Band bottom of a rectangular array of quantum dots with plane group p2gg

A particle in the infinite continuum has H = −∇²/(4π²) + V. The cell is spanned by perpendicular vectors of lengths 1 and 1.25. With centres in fractional coordinates, V = −3 in discs of radius 0.17 centred at (0.2, 0.95), (0.3, 0.45), (0.7, 0.55) and (0.8, 0.05); and V = 0 elsewhere. Bound its least energy E₀.

Bounds are rounded outwards (lower ones down, upper ones up), and each term in a sum's upper bound is rounded up. Percentage widths come from the printed numbers.

The discs fill f = 4×π×0.17²/1.25 ≈ 0.29053449 of the cell. So ⟨V⟩ ≈ −0.871603, its variance is σ² ≈ 1.855, and −3 ≤ E₀ ≤ −0.871. Wave vectors are listed in the reciprocal basis, so exp(2πi G·r) is periodic for integers G = (h, j), and |G|² = h² + 0.64j². The ground state is periodic, and every wave but the constant has kinetic energy t = |G|² ≥ 0.64. Temple's bound fails, since 0.64 − 3 doesn't exceed ⟨V⟩. Capping all those t at 0.64 lowers H to 0.64 + V minus 0.64 times the projector on the constant. So E is a lower bound if 0.64 + V − E is positive, with harmonic mean at least 0.64. At E = −2.577 that mean is 1/(0.29053449/0.217 + 0.70946551/3.217) ≈ 0.6413.

The Fourier coefficients are V(G) = V f F S, where F = 2J₁(x)/x at x = 2π|G| × radius, and S is the mean of exp(−2πi G·r) over the centres. Let w sum |V(G)|² over a set of equivalent G, so that by Parseval the w total σ². Among the first shells, it vanishes for (0, 1), (1, 0) and (0, 3). Off the constant, H ≥ t − 3, so by the Schur complement any E below −2.36 with Σ w/(t − 3 − E) ≤ ⟨V⟩ − E is a lower bound. Try E = −2.361, with F and w calculated from unrounded values:

G | count | t | x | F | S | w | w/(t − 0.639) ≤
(1, 1) | 4 | 1.64 | 1.37 | 0.784 | 0.294 | 0.16118 | 0.1611
(0, 2) | 2 | 2.56 | 1.71 | 0.677 | 0.809 | 0.45542 | 0.2371
(1, 2) | 4 | 3.56 | 2.02 | 0.571 | 0.559 | 0.30994 | 0.1062
(2, 0) | 2 | 4 | 2.14 | 0.528 | −0.809 | 0.27752 | 0.0826
(2, 1) | 4 | 4.64 | 2.30 | 0.469 | 0.182 | 0.02207 | 0.0056

The remaining 0.629, or 34% of σ², has t ≥ 6.56 and adds at most 0.1063. The total, 0.6989, is under ⟨V⟩ − E ≥ 1.4893, so E₀ ≥ −2.361, which beats −2.577.

In real space, cut out a disc of radius 0.209 around each dot, with a free (Neumann) wall, which can only lower the energy. These don't overlap, and H ≥ 0 between them. At E = −2.108 the radial solution J₀(qr) has q ≈ 5.934, no node, and u′/u ≈ −3.45 at r = 0.17. The outer solution, with decay rate 9.123 and no slope at the wall, has the lower value −3.46 there. Joined, they make a positive u with Hu ≥ Eu, so E₀ ≥ −2.108, which is better than −2.361.

Now keep all waves below t = Λ, and write [g] for a function's matrix in them. Schur's bound subtracts ([V²] − [V]²)/(Λ − 3 − E) from [V]. Capping the kinetic energy at Λ replaces [V] by [1/(Λ + V − E)]⁻¹ − Λ + E, since a positive g is at least [1/g]⁻¹. Either way, E is a lower bound if t plus that matrix has no eigenvalue below E.

waves | Λ | Ritz (upper) | Schur | capped | width/(⟨V⟩ − E₀) | time
1 | 0.640 | −0.87 | −3.17 | −2.58 | 316% | 3 ms
9 | 2.56 | −0.96 | −2.18 | −1.77 | 150% | 3 ms
23 | 6.56 | −1.33 | −1.57 | −1.50 | 31% | 3 ms
71 | 18.6 | −1.402 | −1.433 | −1.431 | 5.4% | 8 ms
199 | 51.6 | −1.4117 | −1.4175 | −1.4173 | 1.0% | 44 ms
603 | 153 | −1.4134 | −1.4145 | −1.4145 | 0.20% | 0.5 s

So −1.4145 ≤ E₀ ≤ −1.4134. The table's percentages take ⟨V⟩ − E₀ as 0.541797. From 71 waves on, the width falls about as Λ^−1.6. The Ritz state has kinetic energy 0.52, and 65% of its weight in the discs, which fill 29%.

Second-order perturbation theory has Σw/t ≈ 0.09828 + 0.17790 + 0.08706 + 0.06938 + 0.00476, plus at most 0.0959. Its energy, in [−1.405, −1.308], is provably too high.

At other strengths:

V scaled by | ⟨V⟩ | capped, one wave | E₀ from 199 waves
−1 | 0.872 | 0.160 | [0.5344, 0.5372]
0.25 | −0.218 | −0.433 | [−0.2498, −0.2494]
1 | −0.872 | −2.577 | [−1.4173, −1.4117]
4 | −3.486 | −11.554 | [−9.039, −8.991]